Grand potential of free fermions on the Shastry–Sutherland lattice at T = 1/2

The infinite Shastry–Sutherland lattice has sites A, B, C and D in each cell (r₁,r₂). The bonds are A–B, A–B(−1,0), A–C, A–C(0,−1), A–D(−1,−1), B–C, B–D, B–D(0,−1), C–D, C–D(−1,0) and their translates, where a bare letter means cell 0. Spinless fermions hop with the one-particle matrix h, whose elements are −1 on every bond, with site energies −1 measured from the chemical potential. With Boltzmann's constant 1, bound W = −1/2 − T ln 2 − Ω, where Ω is the grand potential per site.

Bounds are rounded outwards (lower ones down, upper ones up), and the gaps between them come from the printed numbers.

Over h's eigenvalues ε, Ω = ⟨ε⟩/2 − T⟨ln 2cosh(ε/2T)⟩. So W is the mean of g(x) = (1/2) ln cosh(√x) over the spectrum of x = h². As a sum of T ln(1 + x/ν²) over Matsubara frequencies ν, g has derivatives of alternating sign. The largest absolute row sum of h is 6, so x ≤ 36.

Summing the squares in a row of hᵏ gives the diagonal of h²ᵏ.
h²: 6×1² = 6; h⁴: 6² + 4² + 4×3² + 3×2² + 8×1² = 108; h⁶: 22² + 18² + 4×17² + 2×10² + 8² + 4×7² + 4×6² + 4×3² + 4×2² + 8×1² = 2628; h⁸: 108² + 88² + 4×80² + 2×60² + 50² + 4×42² + 4×40² + 4×20² + 4×16² + 2×12² + 6×10² + 8×4² + 9×2² + 4×1² = 71844.

For k = 0, 1, …, the moments mₖ = ⟨xᵏ⟩ begin 1, 6, 108, 2628, 71844, 2087016, 62986080, 1952010024. The means of (36 − x)xᵏ begin 30, 108, 1260, 22764, 499368, 12146496.

A Gauss, Radau or Lobatto rule replaces the spectrum by a few weighted nodes with the same moments up to order K, fixing none, one or both ends of x's range as nodes. The others are the roots of a polynomial that is orthogonal under the weight which vanishes at those ends. The rule integrates a Hermite interpolant of g, whose remainder has one sign, so rules with a node at 0 give lower bounds and the others upper bounds.
K = 1: Lobatto gives (5/6) g(0) + (1/6) g(36), so W ≥ 0.442.
   Gauss gives g(6), so W ≤ 0.882.
K = 2: Radau gives (2/3) g(0) + (1/3) g(18), so W ≥ 0.591.
   Radau gives (25/27) g(18/5) + (2/27) g(36) ≈ 0.568 + 0.197, so W ≤ 0.765.
K = 3: Lobatto gives (121/210) g(0) + (972/2555) g(35/3) + (19/438) g(36) ≈ 0 + 0.518 + 0.115, so W ≥ 0.633.
   Gauss, from the roots of 2x² − 55x + 114, gives 0.8372 g((55 − √2113)/4) + 0.1628 g((55 + √2113)/4) ≈ 0.359 + 0.353, so W ≤ 0.712.
K = 4: Radau, from the roots of 57x² − 2045x + 11844, gives (955/1974) g(0) + 0.4108 g(7.261) + 0.1054 g(28.62) ≈ 0 + 0.412 + 0.245, so W ≥ 0.657.
   Radau, from the roots of 363x² − 7595x + 12096, gives 0.7821 g(1.737) + 0.1905 g(19.19) + 0.02740 g(36) ≈ 0.2714 + 0.3512 + 0.0727, so W ≤ 0.696.
K = 5: Lobatto, from the roots of 6048x² − 175341x + 770861, gives 0.42555 g(0) + 0.42826 g(5.4034) + 0.12705 g(23.59) + 0.019139 g(36) ≈ 0 + 0.3514 + 0.2645 + 0.0508, so W ≥ 0.666.
   Gauss, from the roots of 2865x³ − 130551x² + 1358795x − 1582482, gives 0.7199 g(1.329) + 0.2071 g(13.53) + 0.07298 g(30.71) ≈ 0.200 + 0.309 + 0.177, so W ≤ 0.686.
K = 6: Radau, from the roots of 263747x³ − 14431598x² + 211670638x − 647138138, gives 0.37488 g(0) + 0.43715 g(4.135) + 0.13526 g(18.49) + 0.052705 g(32.09) ≈ 0 + 0.2967 + 0.2439 + 0.1310, so W ≥ 0.6716.
   Radau, from the roots of 1968247x³ − 74319286x² + 611927234x − 575033854, gives 0.668371 g(1.07642) + 0.22406 g(10.280) + 0.093266 g(26.403) + 0.01430 g(36) ≈ 0.15461 + 0.28173 + 0.20730 + 0.03794, so W ≤ 0.6816.

Gaps are relative to the last row's midpoint, W ≈ 0.676, and some odd K are skipped.
K | W ≥ | W ≤ | gap/W
6 | 0.6716 | 0.6816 | 1.5%
7 | 0.6736 | 0.6789 | 0.78%
8 | 0.6747 | 0.6776 | 0.43%
10 | 0.67556 | 0.67638 | 0.12%
12 | 0.67582 | 0.67607 | 0.037%
14 | 0.675904 | 0.675981 | 0.011%
16 | 0.675928 | 0.675953 | 0.0037%
18 | 0.6759363 | 0.6759440 | 0.0011%
20 | 0.6759387 | 0.6759412 | 0.00037%
These rules and 20 exact moments took 0.3 s. The high-temperature series begins 3/2 − 9/2 + 146/5 − 101779/420 ≈ −216.1, with growing terms. At K = 8, knowing only x ≤ 72 gives W ≤ 0.6784, and having no ceiling W ≤ 0.6789, which multiply the gap by 1.3 and 1.4.

Now reverse the hopping's sign on the bond C–D and its translates.
At A, h²: 6×1² = 6; h⁴: 6² + 4² + 4×3² + 2² + 8×1² = 100; h⁶: 22² + 18² + 17² + 2×15² + 13² + 8² + 2×6² + 2×5² + 2×4² + 3×3² + 2×2² + 11×1² = 1980.
At B, h²: 6×1² = 6; h⁴: 6² + 3×3² + 3×2² + 9×1² = 84; h⁶: 18² + 17² + 15² + 13² + 12² + 9² + 2×8² + 2×6² + 4×5² + 2×4² + 3² + 4×2² + 11×1² = 1600.
At C, h²: 6×1² = 6; h⁴: 6² + 3×3² + 3×2² + 9×1² = 84; h⁶: 18² + 17² + 2×15² + 12² + 2×8² + 2×7² + 2×4² + 4×3² + 6×2² + 11×1² = 1536.
At D, h²: 6×1² = 6; h⁴: 6² + 4² + 2×3² + 2² + 10×1² = 84; h⁶: 2×18² + 17² + 15² + 9² + 8² + 2×7² + 2×5² + 2×4² + 2×3² + 4×2² + 11×1² = 1532.
The moments become 1, 6, 88, 1662, 34324, 741936, …, first differing at m₂. With the same K for both models, it takes K = 4 to prove that this lowers Ω, by W ≥ 0.702 against the old bound, W ≤ 0.696.